Ground-state conditions on ⟨ZZ⟩ for the spin-1/2 XYZ model in a field on the Shastry–Sutherland lattice, J = (1, 1), η = 0.8, Δ = 0.4, h = 3

Spins 1/2 with Pauli matrices X, Y, Z sit on the infinite Shastry–Sutherland lattice (a square lattice with orthogonal diagonal dimers, equivalent to the tiling 3².4.3.4). Its 2D cell has four sites (A1 to A4), and A2(−1,0) is A2 shifted by (−1,0) cells. Each cell's ten bonds form two symmetry classes:
class 1, J₁ = 1: A1–A2, A1–A2(−1,0), A1–A3, A1–A3(0,1), A2–A4, A2–A4(0,1), A3–A4, A3–A4(−1,0) (making a connected net)
class 2, J₂ = 1: A1–A4(−1,1), A2–A3 (making dimers)
H = Σ J (XᵢXⱼ + η YᵢYⱼ + Δ ZᵢZⱼ) − h Σ Zᵢ counts each bond once, with η = 0.8, Δ = 0.4 and h = 3. Bound z₁, the mean of ⟨ZZ⟩ over the class-1 bonds, from both sides, for every periodic state that has the least energy per site, e.

Bounds and ranges are rounded outwards (lower ends down, upper ends up). Widths and percentages come from the printed numbers.

Let x₁, x₂ be the means of ⟨XX⟩ over each class, y₁, y₂ those of ⟨YY⟩ over each class, z₁, z₂ those of ⟨ZZ⟩ over each class and m that of ⟨Z⟩ over the sites. Then e = 2x₁ + 0.5 x₂ + 1.6 y₁ + 0.4 y₂ + 0.8 z₁ + 0.2 z₂ − 3m. A ground state is stationary, ⟨[H, O]⟩ = 0 for any local O. It is also stable, ⟨P†[H, P]⟩ ≥ 0, as no local operator P can lower its energy (Bratteli–Kishimoto–Robinson). Both conditions are linear in the state, so they survive averaging over symmetries.

Call A1 site 0 and its neighbours A2, A3, A2(−1,0), A3(0,1), A4(−1,1) sites 1 to 5. Then
  [H, X₀]/2i = −3Y₀ + 0.4 Y₀Z₁ + 0.4 Y₀Z₂ + 0.4 Y₀Z₃ + 0.4 Y₀Z₄ + 0.4 Y₀Z₅ − 0.8 Z₀Y₁ − 0.8 Z₀Y₂ − 0.8 Z₀Y₃ − 0.8 Z₀Y₄ − 0.8 Z₀Y₅
  [H, Y₀]/2i = 3X₀ − 0.4 X₀Z₁ − 0.4 X₀Z₂ − 0.4 X₀Z₃ − 0.4 X₀Z₄ − 0.4 X₀Z₅ + Z₀X₁ + Z₀X₂ + Z₀X₃ + Z₀X₄ + Z₀X₅
For P = aX₀ + ibY₀, stability reads a²(3m − 1.6 z₁ − 0.4 z₂ − 3.2 y₁ − 0.8 y₂) + 2ab(−3 + 2m) + b²(3m − 1.6 z₁ − 0.4 z₂ − 4x₁ − x₂) ≥ 0 for all real a and b. In particular a = ±b gives 10m − 3.2 z₁ − 0.8 z₂ − 3.2 y₁ − 0.8 y₂ − 4x₁ − x₂ − 6 ≥ 0 and 2m − 3.2 z₁ − 0.8 z₂ − 3.2 y₁ − 0.8 y₂ − 4x₁ − x₂ + 6 ≥ 0.

Any state bounds e from above. These repeat a unit along the given cell vectors, perhaps with commuting or disjoint gates on top, so that interval arithmetic can evaluate them on the infinite lattice.
optimized unit | repeated by | e ≤
four unentangled spins | (1,0) (0,1) | −2.4 + 10⁻⁶
four spins with 10 commuting gates exp(−iθSᶻSᶻ), one a bond, in local axes | (1,0) (0,1) | −2.4947
one 16-site cluster | (2,0) (0,2) | −2.4918
one 16-site cluster joined by three 4-site gates | (2,0) (0,2) | −2.5220

The matrix ⟨P†Q⟩ over any list of operators is positive semidefinite in every state. A ground state averaged over symmetries keeps its energy, so entries can be equated under translations and 8 point operations, and many vanish or coincide by spin symmetries and time reversal. Optimizing over the remaining entries, or moments, is a semidefinite program, whose dual certificate is verified in interval arithmetic. The list is centred on A1, with 1 included, and reach is the sum of an operator's sites' distances from the centre, in bonds. This positivity uses X, Y, Z to reach 2 (51); H's own bond strings to reach 2 (24); other Pauli strings on bonds to reach 2 (48); products of spins two steps apart to reach 2 (162). Stability uses X, Y, Z to reach 1 (18); bond strings to reach 1 (45). The equations come from those short products O of two listed operators whose commutator needs no new moment. Each row minimizes and maximizes z₁, and also e where no trial energy is assumed.
row | constraints | moments | equations | z₁ | width, of the possible 2 | e | seconds for z₁
1 | positivity, and e at most the unentangled state's | 1308 | 0 | −0.310 to 0.528 | 42% | ≥ −2.5827 | 3
2 | positivity, and e at most the best trial state's | 1308 | 0 | −0.160 to 0.317 | 24% | ≥ −2.5827 | 3
3 | positivity and stationarity, with no trial state | 1308 | 33 | −0.995 to 1.000 | 99.8% | −2.5821 to 4.0148 | 2
4 | row 3, and stability for P on one site | 1308 | 33 | −0.408 to 0.985 | 70% | −2.5821 to −2.0000 | 3
5 | row 3, and stability for sums of one-site operators | 1308 | 33 | −0.401 to 0.820 | 61% | −2.5821 to −2.0012 | 3
6 | row 5, with bond strings in those sums | 1308 | 33 | −0.352 to 0.667 | 51% | −2.5819 to −2.0365 | 4
7 | row 6 without stationarity | 1308 | 0 | −0.358 to 0.668 | 51% | −2.5825 to −2.0360 | 3
8 | row 6, and e at most the best trial state's | 1308 | 33 | −0.149 to 0.301 | 23% | ≥ −2.5819 | 3
9 | row 8 with longer lists | 2781 | 35 | −0.077 to 0.269 | 17% | ≥ −2.5622 | 35

Row 9 takes H's own bond strings to reach 3 (66); three-spin products to reach 2 (270) for positivity. The trial energy alone (row 2) leaves a window of 0.477, stability and stationarity alone (row 6) leave 1.019, and together (row 8) they leave 0.45. With no wavefunction at all, the conditions prove e ≤ −2.0365, which is weaker than even the unentangled state.

The rows' certificates aren't printed. Row 9 gives the best lower bound on e, and a trial state the best upper one. So −2.5622 ≤ e ≤ −2.5220, which is 0.1220 to 0.1622 below the unentangled state's −2.4. Diagonalizing 16 sites with periods (2,0) (0,2) gives an uncertified −2.5452.
The result is −0.077 ≤ z₁ ≤ 0.269, from row 9. The unentangled state has 0.360, which is ruled out, and the best trial state has 0.135. Row 8 also bounds other symmetry-averaged means:
mean | proved range
x₁ | −0.665 to −0.254
x₂ | −0.117 to 0.681
y₁ | −0.499 to −0.115
XX on A1–A4(−1,0) (2 steps apart) | 0.064 to 0.689
XX on A1–A4 (2 steps apart) | 0.139 to 0.700
XX on A1–A2(0,−1) (3 steps apart) | −0.718 to 0.124

At other fields, row 6 needs no trial state to give:
h | z₁ | e | width of e's range, relative to its lower end
1 | −0.654 to 0.146 | −1.9940 to −0.7556 | 62%
2 | −0.589 to 0.336 | −2.2045 to −1.2627 | 43%
4 | 0.134 to 0.988 | −3.1651 to −3.0057 | 5.0%
5 | 0.983 to 0.995 | −4.0081 to −4.0063 | 0.045%
7 | 0.998 to 0.999 | −6.0044 to −6.0041 | 0.0050%